Two-sided bounds on the detachment energies of PO₂⁻

PO₂⁻ lies in the yz plane, with z pointing from P along the bisector of its two equal bonds. It has P–O = 1.53 Å and ∠OPO = 118°. Ĥ is the Coulomb Hamiltonian of 14 electrons (18 more are frozen) in 10 orbitals: 6a₁² 4b₂² 7a₁² 2b₁² 5b₂² 1a₂² 8a₁² of Hartree–Fock (RHF) in aug-cc-pVDZ, and the 3 virtual combinations closest to the STO-3G space. Its rounded integrals define a finite-basis problem, not the continuum one. Energies are in eV, with totals counted from E(RHF) = −490.545 Eh. The Fock levels are 6a₁ −13.51 (63% on O), 4b₂ −9.86 (84% on O), 7a₁ −9.26 (70% on O), 2b₁ −8.58 (67% on O), 5b₂ −6.48 (99% on O), 1a₂ −6.18 (100% on O), 8a₁ −4.37 (52% on O), 3b₁ 10.74 (68% on P), 9a₁ 19.25 (62% on P) and 6b₂ 21.41 (68% on P). Percentages are uncertified weights of orbitals on sets of like atoms and, below, of vectors in excitations i → a of the RHF determinant (only the largest are listed).

ψ is the lowest of 1294 ¹A₁ states (in C₂v). Bound the vertical detachment energies I₁ ≤ I₂ ≤ …, counted within each symmetry, to ²A₁, ²A₂ and ²B₂ states of PO₂ in the same orbitals, with trial spaces of up to n + 1 holes and n particles (1h, 2h1p, …) and sharp floors under higher levels. Bounds are rounded outwards. Widths are taken from the printed bounds; other table entries, intermediate steps and diagnostics use unrounded values.

As exceptions, the intervals for I + ε and comparisons between bounds come from the printed numbers. In the tables, the Ritz value θ₁ is an upper bound, and so is rounded up.

A converged Temple bound fixes ψ's energy at −1.9989. Counted from there, Ritz values θ_j are upper bounds on I_j. Let W be the Gram matrix of their residuals, with W₁₁ = σ₁². Let β_m be level m + 1, rounded down after an untimed diagonalization and proved by a Cholesky factorization, so that I_(m+1) ≥ β_m. If θ_m < β_m, the eigenvalues of the m×m matrix θ_j δ_jk − W_jk/√((β_m − θ_j)(β_m − θ_k)) are lower bounds on I₁ to I_m (Lehmann; Temple for m = 1).

²A₁ has 3498 states, beginning with 90% 8a₁ hole, 81% 7a₁ hole, 33% 2b₁ 8a₁ → 3b₁ and 33% 6a₁ hole, and β₁ = 7.26, β₂ = 10.98 and β₃ = 11.52. The bare 8a₁ hole has θ = 4.369 + 1.999, and 34% of its variance is from 2h1p terms; its largest part is 7.4% 5b₂ 1a₂ 8a₁ → 3b₁ 9a₁. At 3h2p, θ₁ = 3.611, θ₂ = 7.484, W₁₁ = 11.04, W₂₂ = 12.55 and |W₁₂| = 0.8949. Temple gives I₁ ≥ 3.611 − 11.04/(7.26 − 3.611) ≈ 0.58. For m = 2 the diagonal is 3.611 − 11.04/7.369 = 2.11 and 7.484 − 12.55/3.496 = 3.89, and the coupling 0.8949/√(7.369×3.496) = 0.176, so I₁ ≥ 2.09 and I₂ ≥ 3.91.
space | size | ms | θ₁ | σ₁ | I₁ ≥ (m = 1) | I₁ ≥ (m = 2) | I₁ ≥ (m = 3) | I₂ without β₁
1h | 3 | 30 | 6.37 | 10.0 | −106 | – | – | ≤ 11.26
2h1p | 42 | 31 | 5.15 | 8.20 | −26.66 | −28.46 | – | [−6.24, 9.14]
3h2p | 325 | 39 | 3.62 | 3.32 | 0.58 | 2.09 | −107 | [3.91, 7.49]
4h3p | 1202 | 220 | 3.48 | 1.62 | 2.78 | 3.12 | 3.10 | [6.41, 7.32]
5h4p | 2482 | 2800 | 3.447 | 0.534 | 3.371 | 3.408 | 3.411 | [7.184, 7.270]
6h5p | 3296 | 11000 | 3.4443 | 0.103 | 3.4414 | 3.4428 | 3.4429 | [7.2626, 7.2660]
At 5h4p, m = 3 is 2.1 times as tight as Temple. At 3h2p, m = 3 is 36 times looser than Temple.

²A₂ has 3432 states, beginning with 88% 1a₂ hole, 84% 5b₂ 8a₁ → 3b₁, 78% 5b₂ 8a₁ → 3b₁ and 70% 7a₁ 5b₂ → 3b₁, and β₁ = 9.67, β₂ = 10.73 and β₃ = 12.96. The bare 1a₂ hole has θ = 6.185 + 1.999, and 40% of its variance is from 2h1p terms; its largest part is 14% 2b₁ 1a₂ → 3b₁. At 3h2p, Temple gives I₁ ≥ 5.134 − 3.355²/(9.67 − 5.134) ≈ 2.65.
space | size | ms | θ₁ | σ₁ | I₁ ≥ (m = 1) | I₁ ≥ (m = 2) | I₁ ≥ (m = 3)
1h | 1 | 14 | 8.19 | 10.3 | −63.21 | – | –
2h1p | 35 | 41 | 6.48 | 7.64 | −11.80 | – | –
3h2p | 310 | 47 | 5.14 | 3.35 | 2.65 | −51.09 | −2.94
4h3p | 1178 | 220 | 5.00 | 1.54 | 4.48 | 4.57 | 4.69
5h4p | 2442 | 2900 | 4.965 | 0.539 | 4.902 | 4.914 | 4.928
6h5p | 3242 | 7600 | 4.9620 | 0.0953 | 4.9599 | 4.9603 | 4.9607
At 5h4p, m = 3 is 1.7 times as tight as Temple. At 3h2p, m = 2 is 23 times looser than Temple.

²B₂ has 3488 states, beginning with 87% 5b₂ hole, 79% 4b₂ hole, 80% 1a₂ 8a₁ → 3b₁ and 42% 1a₂ 8a₁ → 3b₁, and β₁ = 7.99, β₂ = 10.30 and β₃ = 11.89. The bare 5b₂ hole has θ = 6.482 + 1.999, and 45% of its variance is from 2h1p terms; its largest part is 12% 7a₁ 1a₂ → 3b₁. At 3h2p, Temple gives I₁ ≥ 5.032 − 3.584²/(7.99 − 5.032) ≈ 0.6.
space | size | ms | θ₁ | σ₁ | I₁ ≥ (m = 1) | I₁ ≥ (m = 2) | I₁ ≥ (m = 3) | I₂ without β₁
1h | 2 | 28 | 8.49 | 11.2 | – | – | – | ≤ 11.87
2h1p | 41 | 43 | 6.36 | 7.66 | −29.47 | −77.58 | – | [−8.49, 9.62]
3h2p | 321 | 51 | 5.04 | 3.58 | 0.69 | 2.57 | −11.37 | [3.15, 8.20]
4h3p | 1198 | 250 | 4.87 | 1.62 | 4.02 | 4.38 | 4.49 | [7.30, 8.04]
5h4p | 2472 | 3200 | 4.834 | 0.556 | 4.735 | 4.776 | 4.789 | [7.929, 7.999]
6h5p | 3286 | 8000 | 4.8306 | 0.104 | 4.8270 | 4.8285 | 4.8289 | [7.9942, 7.9964]
At 4h3p, m = 3 is 2.2 times as tight as Temple. At 3h2p, m = 3 is 3.8 times looser than Temple.

The best bounds, including those from β, compare with Koopmans' theorem (ε is the Fock level, as rounded) as follows, for the distinct tabulated levels enclosed to within 2 eV:
state | largest part | I | width/I | Koopmans' −ε | I + ε
1 ²A₁ | 90% 8a₁ hole | [3.4429, 3.4443] | 0.041% | 4.37 | [−0.9271, −0.9257]
1 ²B₂ | 87% 5b₂ hole | [4.8289, 4.8306] | 0.035% | 6.48 | [−1.6511, −1.6494]
1 ²A₂ | 88% 1a₂ hole | [4.9607, 4.9620] | 0.026% | 6.18 | [−1.2193, −1.2180]
2 ²A₁ | 81% 7a₁ hole | [7.2626, 7.2660] | 0.047% | 9.26 | [−1.9974, −1.9940]
2 ²B₂ | 79% 4b₂ hole | [7.9942, 7.9964] | 0.028% | 9.86 | [−1.8658, −1.8636]

So 1 ²B₂ lies at least 0.1301 eV below 1 ²A₂, against Koopmans' order.